An infinite sheet of corner-sharing squares of SrBr₂, with a cell of 11 bohr and model ions

The sheet has two perpendicular axes of 11 bohr, and each cell holds Sr at (0, 0, 0) and Br at (1/2, 0, 0), (0, 1/2, 0), given as two fractions of those axes and a height z in bohr. The atoms are clamped model ions, with Z = 2, r_c = 1.95 for Sr, and Z = 7, r_c = 0.8 for Br. They repel as point charges, and attract an electron by −Z[erf(2r/r_c + 2) + erf(2r/r_c − 2)]/2r. Electrons, N = 16 per cell, move in all of three-dimensional space with kinetic energy p²/2 and repulsion 1/r (atomic units). Bound the ground-state energy per cell, e, in the limit of large periodic supercells. Then do the same for a second geometry (trigonal-prismatic (1H) layer), with N = 16. That sheet has two axes of 8.3 bohr at 120°, and each cell holds Sr at (0, 0, 0) and Br at (1/3, 2/3, 3.5), (1/3, 2/3, −3.5), given as two fractions of those axes and a height z in bohr.

Bounds are rounded outwards (lower ones down, upper ones up). Gaps, percentages and bounds on energy differences come from the printed numbers.

From below. Replace the repulsion by erf(r/s)/r with s = 1.8, which is smaller and has a positive Fourier transform. Its energy then lies above its tangent at any reference charge (Onsager). Neutralize each ion by Gaussian clouds ∝ exp(−r²/w²), with the charges Sr 1 (w = 3.9) + 1 (w = 3.8); Br 7 (w = 1.5). The electrons become independent, and a cloud of charge q adds q erf(r/√(w² + s²))/r to its ion's potential, which makes it short-ranged:

r | 0.5 | 1 | 2 | 3 | 5
Sr | 0.46 | 0.35 | −0.035 | −0.17 | −0.038
Br | 1.3 | −2.1 | −0.80 | −0.16 | −0.0036

The constants per cell are −N/(s√π) = −5.015 for the electrons' self-energy, −20.267 for the clouds', and 0.867 from the leftover repulsions Σqq′ erfc(d/√(w² + w′² + s²))/d between sites at distance d. They come from these pairs, at unrounded d:

pair | d | number per cell | energy
Sr–Br | 5.500 | 4 | 0.859
Br–Br | 7.778 | 4 | 0.002
Sr–Sr | 11.00 | 2 | 0.005
Sr–Br | 12.30 | 8 | 0.001
others | – | – | 7×10⁻⁵

Neumann walls can only lower the levels, so cut space at a centred slab of thickness 10. Outside it the potential exceeds −0.046, so nothing there lies below the Fermi level, −0.354. Each screened ion's potential is negative from the walls on, so adding its mirror images lowers the potential inside and makes it periodic. Those bands are certified with 4375 cosine and plane waves, where a Schur complement for the others costs 0.013, and on 36 k-points, where concavity in k costs 0.036. With both allowances they sum to at least −8.210, and the occupied ones, with all but the farthest waves' part of that complement, are:

band | parity | near k = 0 | sampled range | electrons | energy
1 | even in z | −0.917 | −0.917 to −0.916 | 2 | −1.833
2 | even in z | −0.915 | −0.916 to −0.915 | 2 | −1.831
3 | even in z | −0.400 | −0.409 to −0.400 | 2 | −0.806
4 | even in z | −0.399 | −0.399 to −0.387 | 2 | −0.787
5 | even in z | −0.363 | −0.375 to −0.363 | 2 | −0.737
6 | odd in z | −0.368 | −0.368 to −0.365 | 2 | −0.733
7 | odd in z | −0.362 | −0.365 to −0.362 | 2 | −0.728
8 | even in z | −0.361 | −0.362 to −0.354 | 2 | −0.718
The energies total −8.173. Concavity, the farthest waves and rounding take off another 0.037.

From above. Take Bloch orbitals that vanish on the walls (4034 waves, periodic parts frozen around each of 9 k-points). Confining the electric field to the slab can only raise its energy (Thomson), which bounds the electrostatics by an Ewald sum over mirror images, whose cores only repel. The freezing damps exchange at separation r by no more than a factor 1 − (r/18)², and what lies beyond is negative and dropped.

trial state | kinetic | ions and Hartree ≤ | exchange ≤ | e ≤ | time
unpolarized | 8.993 | −30.971 | −5.143 | −27.12 | 13 s

The lower bound depends on the clouds as follows, each with its own s. The sums list the three constants in the order above, and gaps are relative to the trial state's exchange energy.

clouds | s | constants + bands | e ≥ | gap to −27.12, over 5.143 | time
points (w = 0) | 2.3 | −3.925 − 25.021 + 0.007 − 6.694 | −35.64 | 166% | 7 s
Sr 2 (w = 3.9); Br 7 (w = 1.5) | 1.8 | −5.015 − 20.263 + 0.898 − 8.245 | −32.63 | 107% | 7 s
Sr 1 (w = 3.9) + 1 (w = 3.8); Br 7 (w = 1.5) | 1.8 | −5.015 − 20.267 + 0.867 − 8.210 | −32.63 | 107% | 7 s

At fixed clouds, s trades two losses, measured here in the best trial state: the dropped repulsion erfc(r/s)/r, mirror images included, and the energy of the density's fluctuations about its mean.

s | dropped repulsion | fluctuations | constants + bands | e ≥
0.81 | 0.721 | 6.59 | −11.144 − 24.760 + 0.663 − 1.423 | −36.67
1.3 | 1.82 | 2.99 | −6.944 − 22.626 + 0.744 − 3.448 | −32.28
1.8 | 3.29 | 1.61 | −5.015 − 20.267 + 0.867 − 8.210 | −32.63
2.2 | 4.58 | 1.07 | −4.103 − 18.476 + 0.999 − 12.330 | −33.91
2.7 | 6.22 | 0.695 | −3.343 − 16.474 + 1.218 − 17.208 | −35.81

The walls can also be moved in. The spreads are the electrons' uncertified rms z.

slab | potential outside ≥ | e ≥ (Neumann) | spread | e ≤ (Dirichlet) | spread
6 | −0.55 | −34.70 | some at the floor | −26.45 | 1.08
8 | −0.15 | −32.69 | 1.15 | −27.01 | 1.21
10 | −0.046 | −32.63 | 1.13 | −27.12 | 1.28

So −32.28 ≤ e ≤ −27.12, a gap of 0.323 per electron. Per cell it is 100% of the trial exchange energy and 19% of the upper bound's size. Narrowing the slab to 6 costs 2.07 below and 0.67 above, and there the proved floor outside, which is not sharp, limits the Fermi level. The scan improves on the first choice, s = 1.8. At s = 1.3 the two losses make up 35.3% and 57.9% of the gap, and the band sum's allowances, 0.045 there, 0.9%, which leaves 5.9% for the rest.

The second sheet. With s = 1.4 and the clouds Sr 2 (w = 4.2); Br 7 (w = 1.6), the pair terms include 1.056 from 6 Sr–Br at 5.934, 0.001 from 1 Br–Br at 7.000, 0.079 from 3 Sr–Sr at 8.300 and 0.018 from 6 Sr–Br at 10.20. In a slab of 17, the floor outside is −0.0032 and the bands fill to −0.203:

band | parity | near k = 0 | sampled range | electrons | energy
1 | even in z | −0.724 | −0.724 to −0.721 | 2 | −1.444
2 | odd in z | −0.719 | −0.719 to −0.717 | 2 | −1.435
3 | even in z | −0.257 | −0.257 to −0.247 | 2 | −0.502
4 | even in z | −0.214 | −0.246 to −0.214 | 2 | −0.479
5 | odd in z | −0.209 | −0.240 to −0.209 | 2 | −0.461
6 | even in z | −0.214 | −0.236 to −0.214 | 2 | −0.448
7 | odd in z | −0.207 | −0.225 to −0.207 | 2 | −0.431
8 | odd in z | −0.207 | −0.208 to −0.203 | 2 | −0.410
The energies total −5.610. Concavity, the farthest waves and rounding take off another 0.032.

trial state | kinetic | ions and Hartree ≤ | exchange ≤ | e ≤ | time
unpolarized | 8.868 | −30.951 | −5.100 | −27.18 | 83 s

clouds | s | constants + bands | e ≥ | gap to −27.18, over 5.100 | time
points (w = 0) | 2.2 | −4.103 − 26.158 + 0.002 − 5.357 | −35.62 | 165% | 32 s
Sr 2 (w = 4.2); Br 7 (w = 1.6) | 1.4 | −6.448 − 21.149 + 1.156 − 5.642 | −32.09 | 96% | 31 s

s | dropped repulsion | fluctuations | constants + bands | e ≥
0.63 | 0.429 | 9.60 | −14.329 − 23.918 + 0.997 − 1.317 | −38.57
0.98 | 1.03 | 4.89 | −9.211 − 22.797 + 1.054 − 2.482 | −33.44
1.4 | 2.06 | 2.63 | −6.448 − 21.149 + 1.156 − 5.642 | −32.09
1.8 | 3.25 | 1.63 | −5.015 − 19.486 + 1.292 − 9.446 | −32.66
2.1 | 4.21 | 1.20 | −4.299 − 18.269 + 1.422 − 12.441 | −33.59

slab | potential outside ≥ | e ≥ (Neumann) | spread | e ≤ (Dirichlet) | spread
13 | −0.13 | −32.27 | 3.66 | −26.95 | 3.50
15 | −0.020 | −32.11 | 3.61 | −27.15 | 3.57
17 | −0.0032 | −32.09 | 3.59 | −27.18 | 3.59

So −32.09 ≤ e ≤ −27.18, a gap of 0.307 per electron. Per formula unit, the second energy minus the first lies between −4.97 and 5.10, though the upper bounds alone differ by −0.06.